Bounds on the magnetization curve of the spin-1/2 Heisenberg antiferromagnet on a bond-depleted body-centred cubic lattice, J = (1, 1)

Spins 1/2 sit on an infinite body-centred cubic lattice with 1/5 of its bonds removed. Its 3D cell has five sites (A, B1 to B4), and B2(1,0,0) is B2 shifted by (1,0,0) cells. Each cell's 16 bonds form two symmetry classes:
class 1, J₁ = 1: B1–B2, B1–B2(1,0,0), B1–B3, B1–B3(−1,0,0), B2–B4, B2–B4(−1,0,0), B3–B4, B3–B4(1,0,0) (making one-dimensional strands)
class 2, J₂ = 1: A–B1(0,0,−1), A–B1(−1,0,−1), A–B2, A–B2(1,0,0), A–B3(0,−1,−1), A–B3(−1,−1,−1), A–B4(0,−1,0), A–B4(1,−1,0) (making one-dimensional strands)
H = Σ J Sᵢ·Sⱼ − h Σ Sᶻᵢ counts each bond once, with ħ = 1. Bound the ground-state energy per site e at every h ≥ 0, and the field h* at which all spins become polarized.

Decimal bounds and ranges are rounded outwards (lower ends down, upper ends up). Gaps come from the rounded bounds.

Let c₁, c₂ be the mean of ⟨S·S⟩ over each class, and m that of ⟨Sᶻ⟩, which by site letter is m = (1/5)m(A) + (4/5)m(B). Then e = (8/5)c₁ + (8/5)c₂ − hm. A piece with total spin T has Tᶻ ≤ T, so any rising line under its levels, plotted against T, is an operator inequality in Tᶻ. Averaged over the piece's symmetry copies, it holds for these means in any state. S₁, S₂, … are a piece's spins as listed, and a sum of spins shares its letter with its quantum number.

The bond B1–B2 has levels −3/4, 1/4 at T = 0, 1, so c₁ ≥ max[−3/4, 2m(B) − 3/4].
The bond A–B1(0,0,−1) likewise gives c₂ ≥ max[−3/4, m(A) + m(B) − 3/4].
(a) On the eight-arm star {A, B2, B1(0,0,−1), B2(1,0,0), B4(0,−1,0), B1(−1,0,−1), B3(0,−1,−1), B4(1,−1,0), B3(−1,−1,−1)}, K = S₂+…+S₉ and T = S₁+K give S₁·K = (1/2)T(T+1) − (1/2)K(K+1) − 3/8. Its lowest level for each T is −1, −3/2, −2, −5/2, 2 at T = 1/2, 3/2, 5/2, 7/2, 9/2, and Tᶻ averages to m(A) + 8m(B). So
  8c₂ ≥ max[−5/2, (9/2)m(A) + 36m(B) − 73/4].
(b) On the six-arm star {B1, B2, B3, A(0,0,1), B2(1,0,0), B3(−1,0,0), A(1,0,1)}, K = S₂+…+S₇ and T = S₁+K give S₁·K = (1/2)T(T+1) − (1/2)K(K+1) − 3/8. Its lowest level for each T is −1, −3/2, −2, 3/2 at T = 1/2, 3/2, 5/2, 7/2, and Tᶻ averages to 2m(A) + 5m(B). So
  4c₁ + 2c₂ ≥ max[−2, 7m(A) + (35/2)m(B) − 43/4].
(c) On the complete bipartite graph of 2 + 4 sites {A, A(1,0,0), B1(0,0,−1), B2(1,0,0), B3(0,−1,−1), B4(1,−1,0)}, K = S₁+S₂, L = S₃+S₄+S₅+S₆ and T = K+L give K·L = (1/2)T(T+1) − (1/2)L(L+1) − (1/2)K(K+1). Its lowest level for each T is −2, −3, −1, 2 at T = 0, 1, 2, 3, and Tᶻ averages to 2m(A) + 4m(B). So
  8c₂ ≥ max[−3, 4m(A) + 8m(B) − 5, 6m(A) + 12m(B) − 7].
(d) On the complete bipartite graph of 2 + 3 sites {B1, B1(1,0,0), B3, B2(1,0,0), A(1,0,1)}, K = S₁+S₂, L = S₃+S₄+S₅ and T = K+L give K·L = (1/2)T(T+1) − (1/2)L(L+1) − (1/2)K(K+1). Its lowest level for each T is −5/2, −1, 3/2 at T = 1/2, 3/2, 5/2, and Tᶻ averages to m(A) + 4m(B). So
  4c₁ + 2c₂ ≥ max[−5/2, (3/2)m(A) + 6m(B) − 13/4, (5/2)m(A) + 10m(B) − 19/4].

Minimizing e under these, with c₁ ≤ 1/4, c₂ ≤ 1/4, |m(A)| ≤ 1/2 and |m(B)| ≤ 1/2, gives a broken line:
h | optimal c₁, c₂ | optimal m(A), m(B) | e ≥
0 to 3 | −11/32, −5/16 | 11/36, 19/144 | −21/20 − (1/6)h
3 to 14/3 | −9/40, −5/16 | 1/10, 21/80 | −43/50 − (23/100)h
14/3 to 6 | −3/16, −7/32 | 1/4, 9/32 | −13/20 − (11/40)h
6 to 20/3 | 0, −1/8 | 1/4, 3/8 | −1/5 − (7/20)h
above 20/3 | 1/4, 1/4 | 1/2, 1/2 | 4/5 − (1/2)h
As e is concave in h, and its slope is at least −1/2, only the corners need proof, each by a positive combination of the inequalities:
  h = 0: e = (4/5)c₂ + (4/5)(2c₁ + c₂) ≥ −1/4 − 4/5 = −21/20
  h = 3: e = (4/5)c₂ + (1/5)(8c₁ + 4c₂ − 3m(A) − 12m(B)) ≥ −1/4 − 13/10 = −31/20
  h = 14/3: e = (8/15)(c₁ − 2m(B)) + (8/15)(2c₂ − m(A) − 2m(B)) + (2/15)(8c₁ + 4c₂ − 3m(A) − 12m(B)) ≥ −2/5 − 2/3 − 13/15 = −29/15
  h = 6: e = (8/5)(c₁ − 2m(B)) + (4/5)(c₂ − m(A) − m(B)) + (2/5)(2c₂ − m(A) − 2m(B)) ≥ −6/5 − 3/5 − 1/2 = −23/10
  h = 20/3: e = (8/5)(c₁ − 2m(B)) + (8/15)(c₂ − m(A) − m(B)) + (4/15)(4c₂ − 3m(A) − 6m(B)) ≥ −6/5 − 2/5 − 14/15 = −38/15

Trial states give upper bounds. In the cone state the spins have azimuth 0° at A, 0° at B1, 180° at B2, 180° at B3, 0° at B4, advancing by 0°, 180° and 180° per cell along the axes, and one polar angle θ. So e ≤ −(4/5) sin²θ + (4/5) cos²θ − (1/2)h cos θ, which is least at cos θ = (5/32)h, up to 1.
State 1 has all spins up: c₁ = 1/4, c₂ = 1/4 and m = 1/2, so e ≤ 4/5 − (1/2)h.

The pieces are added one at a time below. Gaps are relative to 0.800, the size of the trial energy at h = 0. The last column is what the inequalities allow once e is at most the trial energy, before that is rounded.
h | e ≥ from bonds | with (a) | with (b) | with (c) | with (d) | e ≤ | gap | m over its saturated value
0 | −2.400 | −1.700 | −1.050 | −1.050 | −1.050 | −0.800 (cone) | 31% | ≤ 0.49
1 | −2.400 | −1.788 | −1.260 | −1.257 | −1.217 | −0.839 (cone) | 47% | ≤ 0.59
2 | −2.400 | −1.875 | −1.469 | −1.463 | −1.384 | −0.956 (cone) | 54% | ≤ 0.68
3 | −2.400 | −1.963 | −1.679 | −1.670 | −1.550 | −1.151 (cone) | 50% | 0.06 to 0.76
4 | −2.400 | −2.050 | −1.888 | −1.880 | −1.780 | −1.425 (cone) | 44% | 0.18 to 0.84
5 | −2.400 | −2.138 | −2.097 | −2.090 | −2.025 | −1.776 (cone) | 31% | 0.29 to 0.91
6 | −2.600 | −2.400 | −2.400 | −2.300 | −2.300 | −2.206 (cone) | 12% | 0.43 to 0.99

Above h = 20/3 the lower bound equals the polarized state's energy, so h* ≤ 20/3. The cone is lower than that state up to h = 32/5. Small tilts εu, with u = 3, 2, −2, −2, 2 on A, B1, B2, B3, B4 and reversed with each step along the second or third axis, do better. As Σ(uᵢ − uⱼ)² is 128 and 200 by class, they change a cell's energy by ε²/2 times hΣSᵢuᵢ² − ΣJSᵢSⱼ(uᵢ − uⱼ)² = (25/2)h − 82, which is negative for h < 164/25. So 6.560 ≤ h* ≤ 6.667.